Casimir bounds for Cr₁₀ as an open chain of 10

All 10 sites are Cr³⁺ (s = 3/2). H = Σ J Sᵢ·Sⱼ over 9 bonds (model values, cm⁻¹):
J = 12 on 1–2, 2–3, 3–4, 4–5, 5–6, 6–7, 7–8, 8–9, 9–10
Bound E₀, the lowest of its 1,048,576 energies, by splitting H into solvable pieces.

Bounds are rounded outwards (lower ones down, upper ones up). Gaps, the slack and its shares come from the printed numbers.

If H is a sum of pieces, E₀ is at least the sum of their lowest eigenvalues. S(A) sums the spins on the sites A, so S(A)² = Σ s(s+1) + 2Σ Sᵢ·Sⱼ. Two such spins of sizes a and b, coupled to c (written a ⊗ b → c), have S(A)·S(B) = [c(c+1) − a(a+1) − b(b+1)]/2. Images are under (1 10)(2 9)(3 8)(4 7)(5 6).

Minimizing each bond, E₀ ≥ −9×12×(3/2)×(3/2 + 1) = −405. That would need S₂·S(1,3) = −2×3.75 = −7.5, below its minimum −6.

A star is a site with some of its neighbours. A linear program shares the couplings among stars:
  12 S₂·S(1,3) ≥ −12×(3/2)×(3 + 1) = −72; likewise S₉·S(8,10)
  12 S₄·S(3,5) ≥ −12×(3/2)×(3 + 1) = −72; likewise S₇·S(6,8)
  12 S₅·S₆ ≥ −12×(3/2)×(3/2 + 1) = −45
So E₀ ≥ −2×72 − 2×72 − 45 = −333.

Any state's mean energy bounds E₀ from above. A collinear state with 2, 4, 6, 8, 10 down satisfies every bond and gives −9×27 = −243. In a coupled state Sᵢ acts as gᵢS(A) (projection theorem), with g = 1 at first. Joining A to B adds the energy K times the product S(A)·S(B), where K = Σ J gᵢgⱼ over the bonds between them:
  Align S(1,3) to 3: g = 1/2.
  Align S(8,10) to 3: g = 1/2.
  S(8,10) with S₉, 3 ⊗ 3/2 → 3/2: product (3.75 − 12 − 3.75)/2 = −6, K = 2×12×(1/2) = 12, energy −72; g scales by (12 − 6)/3.75 = 8/5 and −3/5.
  S(1,3) with S₂, 3 ⊗ 3/2 → 3/2: product (3.75 − 12 − 3.75)/2 = −6, K = 2×12×(1/2) = 12, energy −72; g scales by (12 − 6)/3.75 = 8/5 and −3/5.
  S₆ with S(8,9,10), 3/2 ⊗ 3/2 → 3: product (12 − 3.75 − 3.75)/2 = 2.25, K = 0, energy 0; g scales by 1/2 and 1/2.
  S(6,8,9,10) with S₇, 3 ⊗ 3/2 → 3/2: product (3.75 − 12 − 3.75)/2 = −6, K = 12×(1/2) + 12×(2/5) = 10.8, energy −64.8; g scales by (12 − 6)/3.75 = 8/5 and −3/5.
  S(1,2,3) with S₅, 3/2 ⊗ 3/2 → 3: product (12 − 3.75 − 3.75)/2 = 2.25, K = 0, energy 0; g scales by 1/2 and 1/2.
  S(1,2,3,5) with S(6…10), 3 ⊗ 3/2 → 3/2: product (3.75 − 12 − 3.75)/2 = −6, K = 12×(1/2)×(4/5) = 4.8, energy −28.8; g scales by (12 − 6)/3.75 = 8/5 and −3/5.
  S(1,2,3,5…10) with S₄, 3/2 ⊗ 3/2 → 0: product (0 − 3.75 − 3.75)/2 = −3.75, K = 12×(16/25) + 12×(4/5) = 17.28, energy −64.8.
So E₀ ≤ −2×72 − 2×64.8 − 28.8 = −302.4, with S = 0.

method | certified E₀ | relative gap to −312.06
9 bonds | ≥ −405.00 | 30%
+ 8 stars | ≥ −333.00 | 6.7%
+ mixtures of S(A)², S(B)², S(A)·S(B) (1 s) | ≥ −333.00 | 6.7%
SDP, ⟨O†O⟩ ≥ 0 for O linear in the spins (25 moments, <0.1 s) | ≥ −405.01 | 30%
SDP, O quadratic (560 moments, 1 s) | ≥ −313.72 | 0.53%
collinear | ≤ −243.00 | 22%
coupled | ≤ −302.40 | 3.1%
matrix-product state (55 multiplets kept, S = 0, 1 s) | ≤ −312.06 | 0

Uncertified ⟨Sᵢ·Sⱼ⟩, averaged over images, in the matrix-product state (coupled state in brackets): −3.19 (−3.00) on 1–2, −2.68 (−3.00) on 2–3, −2.92 (−2.40) on 3–4, −2.77 (−3.00) on 4–5, −2.89 (−2.40) on 5–6. The last split's slack, −312.06 + 333 = 20.94, divides among its pieces by how far their means in that state (from unrounded correlations) exceed their minima:
piece | mean | minimum | share with images
12 S₅·S₆ | −34.7 | −45 | 49%
12 S₄·S(3,5) | −68.2 | −72 | 36%
12 S₂·S(1,3) | −70.46 | −72 | 15%